Four bosons on a ring with a lattice of four wells

Four bosons (ħ = m = 1) move in the continuum on a ring of circumference 8, with −4 ≤ x ≤ 4, in the potential v(x) = −cos(πx). They have the Gaussian repulsion w(r) = exp(−4r²) along the chord r = (8/π)|sin(πΔx/8)|. E is the lowest level without flux. What does a flux Φ of half a quantum do?

Bounds, including those on one-particle levels, are rounded outwards (lower ones down, upper ones up). Gaps come from the printed numbers.

The lowest one-particle levels are:
Φ | orbital | free wavenumber | energy to first order in v | certified at least
0 | 1 | 0 | 0 + 0 | −0.100
0 | 2, 3 | ±(1/4)π | 0.308 + 0 ± 0 | 0.178, 0.178
0 | 4, 5 | ±(1/2)π | 1.234 + 0 ± 0.500 | 0.709, 1.707
½ | 1, 2 | ±(1/8)π | 0.077 + 0 ± 0 | −0.029, −0.029
Dropping w gives E ≥ −4 × 0.100 = −0.400.

A preliminary trial state gives E ≤ 0.12. Bazley's inequality w ≥ P[P(w + c)⁻¹P]⁻¹P − c holds for any projection P and shift c > 0. If P keeps the orbital products with energy under the cutoff 0.12 + 6c, all others stay at or above 0.12, and a finite matrix gives the bound. Projected singly, the pairs in the orbitals (1,1,1,1), even or odd under exchange, would trade means for harmonic means:
pair | number | ⟨w⟩ | 1/⟨1/(w + 0.05)⟩ − 0.05
(1,1) even | 6 | 0.116 | 0.013
First order is about −0.400 + 6 × 0.116 ≈ 0.296. The cutoff 0.42 keeps seven states and gives −0.261.

Rayleigh–Ritz gives upper bounds, and gaps are relative to w's effect, 0.507.
c | cutoff | states | lower | upper | gap | time
0.05 | 0.42 | 7 | −0.27 | 0.18 | 89% | 20 ms
0.3 | 1.92 | 34 | −0.04 | 0.13 | 34% | 30 ms
0.7 | 4.32 | 98 | 0.041 | 0.118 | 15% | 40 ms
1.5 | 9.12 | 334 | 0.089 | 0.110 | 4.1% | 80 ms
3 | 18.12 | 1094 | 0.1050 | 0.1072 | 0.43% | 0.82 s
At the fixed cutoff 9.12, c = 0.075 gives −0.022, c = 0.75 gives 0.075, c = 1.5 gives 0.089 and c = 1.65 gives only the omitted states' 9.12 − 6 × 1.65 = −0.78. Altogether 0.1050 ≤ E ≤ 0.1072.

The same method encloses the other state.
state | bound without w | main orbitals and weight | lower | upper | minus E
lowest level at Φ = ½ | −0.116 | degenerate | 0.3389 | 0.3406 | [0.2317, 0.2356]
The flux raises the ground state by between 0.2317 and 0.2356.

Other repulsions give:
w | ground state at Φ = 0 | at Φ = ½ | shift
0.1 exp(−4r²) | [−0.33180, −0.33163] | [−0.04858, −0.04842] | [0.28305, 0.28338]
0.25 exp(−4r²) | [−0.24232, −0.24146] | [0.03819, 0.03900] | [0.27965, 0.28132]
0.5 exp(−4r²) | [−0.1125, −0.1096] | [0.1570, 0.1595] | [0.2666, 0.2720]
1.5 exp(−4r²) | [0.269, 0.283] | [0.4676, 0.4774] | [0.1846, 0.2084]